Proving the ground-state spin of a seven-site cluster with 11 bonds as the repulsion varies

The seven sites have one orbital each, and the 11 bonds are 1–2–…–7, 1–5, 2–5, 2–7, 3–7 and 4–6. The Hamiltonian is H = −Σ tᵢⱼhᵢⱼ + U Σ nᵢ↑nᵢ↓, where hᵢⱼ = Σσ (c†ᵢσ cⱼσ + h.c.) hops along a bond. The hopping tᵢⱼ is −0.5 on 2–3, 2–7, 4–5 and 5–6, and −1 on the other bonds.

E(S) is the finite model's lowest energy with six electrons and total spin S. Which spin is lowest at each point of 6 ≤ U ≤ 16?

Lower bounds are rounded down, intervals where the spin is proved are rounded inwards, and those that contain a crossing outwards. Percentages come from the printed intervals.

The one-electron levels are −2, −1.366, −1.057, 0, 0.366, 1.456 and 2.601, so six free electrons close a shell below a gap of 1.057. Values on a grid prove nothing in between, but each E is a minimum of functions linear in U, and so is concave. It therefore lies above the chord through any two lower bounds, between their points, and below the straight line ⟨H(U)⟩ of any one trial state, whose slope is that state's number of doubly occupied sites. The lower bounds below come from verified Cholesky factorizations (the numbers of multiplets are 490 for S = 0 and 588 for S = 1; 1.9 s in all), and the lines from the lowest state at each point, rounded upwards.

U | E(0) ≥ | line above E(0) | E(1) ≥ | line above E(1) | other spins ≥
6 | −4.1173 | −5.9022 + 0.2976U | −4.0393 | −5.6328 + 0.2656U | −3.4026
7 | −3.8668 | −5.3146 + 0.2069U | −3.8318 | −5.1131 + 0.1831U | −3.2459
8 | −3.6818 | −5.0035 + 0.1653U | −3.6661 | −4.865 + 0.1499U | −3.1243
9 | −3.5328 | −4.7402 + 0.1342U | −3.5295 | −4.6499 + 0.1245U | −3.0339
10 | −3.4110 | −4.5172 + 0.1107U | −3.4153 | −4.4626 + 0.1048U | −2.9771
11 | −3.3098 | −4.3276 + 0.0926U | −3.3186 | −4.299 + 0.0892U | −2.9301
12 | −3.2246 | −4.1652 + 0.0784U | −3.2360 | −4.1552 + 0.0767U | −2.8906
14 | −3.0895 | −3.9033 + 0.0582U | −3.1025 | −3.9156 + 0.0581U | −2.8283
16 | −2.9876 | −3.7026 + 0.0447U | −2.9998 | −3.7251 + 0.0454U | −2.7813

The lines above E(1) from U = 14 and 16 meet at U ≈ 15.000, at a height of −3.0441. The nearest rival chord, under E(0), is at −3.0386 there and clears both ends too, so S = 1 on that whole interval. Between U = 9 and 10, the chord under E(1) minus the line −4.7402 + 0.1342U above E(0) goes from 0.0029 to −0.0171, which gives S = 0 from 9 up to 9.14. Between U = 10 and 9, the chord under E(0) minus the line −4.4626 + 0.1048U above E(1) goes from 0.0036 to −0.0134, which gives S = 1 from 10 down to 9.79. The points were chosen one at a time, each near the middle of a stretch that was still open, skipping any where the two lowest E(S) nearly tie numerically at both ends. Using every interval's chords and the lines from its two ends, they decide this much:

point added | proved | share of the range left open
6 and 16 | S = 0 on (6, 6.39); S = 1 on (15.84, 16) | 95%
12 | S = 0 on (6, 6.47); S = 1 on (11.86, 12.58) and (15.2, 16) | 80%
8 | S = 0 on (6, 6.69) and (7.3, 8.25); S = 1 on (11.73, 12.58) and (15.2, 16) | 67%
10 | S = 0 on (6, 6.69) and (7.3, 8.37); S = 1 on (9.89, 10.31), (11.39, 12.58) and (15.2, 16) | 58%
14 | S = 0 on (6, 6.69) and (7.3, 8.37); S = 1 on (9.89, 10.31) and (11.39, 16) | 32%
9 | S = 0 on (6, 6.69) and (7.3, 9.14); S = 1 on (9.79, 10.31) and (11.39, 16) | 23%
11 | S = 0 on (6, 6.69) and (7.3, 9.14); S = 1 on (9.79, 16) | 13%
7 | S = 0 on (6, 9.14); S = 1 on (9.79, 16) | 6.5%

The singlet and the triplet cross somewhere in 9.14 ≤ U ≤ 9.79. At U = 9 their lines' slopes are 0.1342 and 0.1245, so raising U favours the triplet.